Stability against breakup of charges (+2, +3, −2, −3) of masses (5, 1, 1, 1)

Four point charges move in continuous three-dimensional space, with H = Σ pᵢ²/2mᵢ + Σᵢ<ⱼ qᵢqⱼ/rᵢⱼ and ħ = 1. Particles 1 to 4 have charges +2, +3, −2, −3 and masses 5, 1, 1, 1. E is the bottom of the spectrum, at zero total momentum. Labels such as 13 name groups of particles. Is there a bound state, and by how much?

All bounds are rounded outwards (lower ones down, upper ones up), with T and the required −V rounded up. Percentages come from the printed numbers and, except the first trial function's, are rounded down.

By the HVZ theorem the continuum starts at the lowest breakup into two fragments. A trial energy proves binding only against lower bounds on those. A fragment with no attraction counts as 0, and a pair with attraction −g/r and ν = 1/mᵢ + 1/mⱼ has −g²/(2ν). Triples are bounded below by a verified local energy (Barta) or by their pairs. Upper bounds come from Gaussians or from their own breakups. Rounded outwards:
13: g = 4, ν = 1.2, energy [−6.6667, −6.6666]
14: g = 6, ν = 1.2, energy −15
23: g = 6, ν = 2, energy −9
24: g = 9, ν = 2, energy −20.25
123: [−9.0151, −9.0000], not shown to be below its pair 23
124: [−21.2871, −21.2158], at least 4.7% below its pair 24
134: [−15.0207, −15.0000], not shown to be below its pair 14
234: [−20.2776, −20.2500], not shown to be below its pair 24

The breakups are:
fragments | their charges | energy
13 + 24 | 0, 0 | [−26.9167, −26.9166]
14 + 23 | −1, +1 | −24
124 + 3 | +2, −2 | [−21.2871, −21.2158]
234 + 1 | −2, +2 | [−20.2776, −20.2500]
134 + 2 | −3, +3 | [−15.0207, −15.0000]
123 + 4 | +3, −3 | [−9.0151, −9.0000]
12 + 34 | +5, −5 | 0
The lowest is 13 + 24.

A first trial function is exp(−Σ aᵢⱼrᵢⱼ²), with a₁₃ = 3.1, a₁₄ = 0.048, a₂₃ = 0.017, a₂₄ = 5.7 and the rest zero. Its kinetic energy is (3/2)Σaν ≈ (3/2)(3.1 × 1.2 + 0.048 × 1.2 + 0.017 × 2 + 5.7 × 2) ≈ 22.82. Each ⟨1/r⟩ is √(8/(πΩ)), where Ω is the pair's resistance in a network of conductances aᵢⱼ: Ω₁₂ = 15.50, Ω₁₃ = 0.3213, Ω₁₄ = 15.42, Ω₂₃ = 15.65, Ω₂₄ = 0.1751, Ω₃₄ = 15.57. The potential energy is 6 × 0.4053 − 4 × 2.815 − 6 × 0.4064 − 6 × 0.4034 − 9 × 3.814 + 6 × 0.4044 ≈ −45.59. The total, about −22.77, is 15% short of −26.9167.

Sums of such Gaussians, with every aᵢⱼ locally optimized as a random search adds terms, under a growing cap on their widths, give in ball arithmetic the upper bounds U. Margins are relative, and rounded down.
Gaussians | U | margin below −26.9167 | seconds
1 | −22.82 | −15.3% | 0.08
3 | −26.06 | −3.19% | 0.3
8 | −26.83 | −0.323% | 0.7
20 | −26.9081 | −0.0320% | 1.6
60 | −27.6767 | 2.82% | 3.9
200 | −27.7018 | 2.91% | 12

U first passes −26.9167 with 60 Gaussians. The system is bound, by at least 0.785. A separate splitting of H into triples gives E ≥ −30.641, so the binding energy is at most 3.73.

In the last trial state (⟨1/r⟩ is rounded so as to raise the energy, and ⟨r⟩ is uncertified):
pairs | qᵢqⱼ | ⟨1/r⟩ | ⟨r⟩ | ⟨r⟩ of the pair alone
12 | +6 | 2.0392 | 0.644 | –
13 | −4 | 2.7342 | 0.544 | 0.450
14 | −6 | 3.3589 | 0.515 | 0.300
23 | −6 | 2.2271 | 0.682 | 0.500
24 | −9 | 3.7640 | 0.419 | 0.333
34 | +6 | 1.7820 | 0.740 | –
Its potential energy is thus V ≤ −55.401, and its kinetic energy is found to be T ≤ 9.3557/m₁ + 8.8480/m₂ + 4.8947/m₃ + 12.089/m₄. For other masses the same state, best dilated, gives E ≤ −V²/(4T). That proves binding if it's below each breakup whose fragments don't have opposite charges, since a 1/r tail binds any that do. For example:
change | T | E ≤ | those breakups ≥ | verdict
m₁ × 0.8 | 28.171 | −27.237 | −26.650 (13 + 24) | bound
m₁ × 1.25 | 27.329 | −28.077 | −27.147 (13 + 24) | bound
m₂ × 0.8 | 29.915 | −25.649 | −24.667 (13 + 24) | bound
m₂ × 1.25 | 25.934 | −29.587 | −29.167 (13 + 24) | bound
m₃ × 0.8 | 28.927 | −26.526 | −25.768 (13 + 24) | bound
m₃ × 1.25 | 26.724 | −28.712 | −28.250 (13 + 24) | bound
m₄ × 0.8 | 30.726 | −24.972 | −24.667 (13 + 24) | bound
m₄ × 1.25 | 25.286 | −30.345 | −29.167 (13 + 24) | bound
At the original masses it's enough that −V ≥ 54.615 > √(4 × 27.703 × 26.9167). The repulsions add up to at most 22.93 and can only raise thresholds, so they could all be 3.4% stronger.

Suppose that only one level of the trial state's symmetry lay below ρ = −26.9167, which isn't proved. With the state's variance of 32.8 and ρ − U ≥ 0.785, Temple's inequality would give E ≥ −27.7018 − 32.8/0.785 ≥ −69.5, no better than −30.641. A further calculation, which weights the residual by the inverse kinetic energy (Lehmann and Goerisch), would give −27.7897. Without the hypothesis, this shows only that some level lies between that value and ρ.